Testing a trial state with one node for a cosh-type well on the line

A particle on the line has H = −d²/dx² + V with V = 2 cosh²x − 8 sech⁴x (ħ²/2m = 1). E₀ < E₁ < … are its levels among even states. Put y = sech²x ∈ (0, 1], so that y′ = −2y tanh x, tanh²x = 1 − y and V = 2/y − 8y². The state ψ = (y − 11/12)φ with φ = sech⁴x has as many nodes as the eigenfunction of E₁, and mean energy C. Prove or refute the claim E₁ ≤ C.

Bounds are rounded outwards (lower ones down, upper ones up), and C is rounded towards E₁. Gaps and percentages come from the rounded numbers as printed.

The variational principle covers the trial state only if it is orthogonal to the exact lowest state. Here ψ′/φ = (11/3 − 6y) tanh x. Averaging over the normalized φ², ⟨yⁿ⁺¹⟩/⟨yⁿ⟩ = 2(n + 4)/(2n + 9), so ⟨1/y⟩ = 7/6, ⟨y⟩ = 8/9, ⟨y²⟩ = 80/99, ⟨y³⟩ = 320/429 and ⟨y⁴⟩ = 896/1287. Then
  norm = ⟨121/144 − 11y/6 + y²⟩ = 121/144 − 44/27 + 80/99 = 89/4752
  kinetic = ⟨121/9 − 517y/9 + 80y² − 36y³⟩ = 121/9 − 4136/81 + 6400/99 − 3840/143 = 2039/11583
  potential = ⟨121/(72y) − 11/3 + 2y − 121y²/18 + 44y³/3 − 8y⁴⟩ = 847/432 − 11/3 + 16/9 − 440/81 + 1280/117 − 7168/1287 = 1907/185328
so C = (2039/11583 + 1907/185328)/(89/4752) = 34531/3471 > 9.94.

The Pöschl–Teller potential V₀ = −20y has levels eₙ = −(4 − 2n)² for n < 2, and a continuum from 0. Since
  y(V − V₀ − 93/8) = 2 − 93y/8 + 20y² − 8y³ = (y − 3/8)²(14 − 8y) + 1/32 ≥ 0
min–max gives E₁ ≥ −4 + 93/8 = 61/8.

A second Ritz value is always an upper bound. Take φ = sech³x and the orthogonal χ = (y − 6/7)φ. Matrix elements are taken as (g, Hh) = ∫(g′h′ + Vgh). Averaging over the normalized φ², ⟨yⁿ⁺¹⟩/⟨yⁿ⟩ = 2(n + 3)/(2n + 7), so ⟨1/y⟩ = 5/4, ⟨y⟩ = 6/7, ⟨y²⟩ = 16/21, ⟨y³⟩ = 160/231 and ⟨y⁴⟩ = 640/1001. Then
  (φ, Hφ) = ⟨2/y + 9 − 9y − 8y²⟩ = 5/2 + 9 − 54/7 − 128/21 = −97/42
  (φ, Hχ) = ⟨−12/(7y) − 40/7 + 159y/7 − 57y²/7 − 8y³⟩ = −15/7 − 40/7 + 954/49 − 304/49 − 1280/231 = −215/1617
  (χ, Hχ) = ⟨72/(49y) + 156/49 − 1486y/49 + 2197y²/49 − 79y³/7 − 8y⁴⟩ = 90/49 + 156/49 − 8916/343 + 35152/1029 − 12640/1617 − 5120/1001 = 37630/147147
  ‖χ‖² = ⟨36/49 − 12y/7 + y²⟩ = 36/49 − 72/49 + 16/21 = 4/147
The Ritz values solve (E + 97/42)(E − 18815/2002) = 46225/71148, so E₀ ≤ 3041/858 − √((17579/3003)² + 46225/71148) < −2.36 and E₁ ≤ 3041/858 + √((17579/3003)² + 46225/71148) < 9.46. That is less than C, so the claim is true here.

So 7.62 ≤ E₁ ≤ 9.46, a gap of 16% of the spacing E₁ − E₀ (11.4). Numerically (uncertified) E₁ ≈ 8.988. On the same scale the lower bound misses it by 12%, and the upper by 4.1%.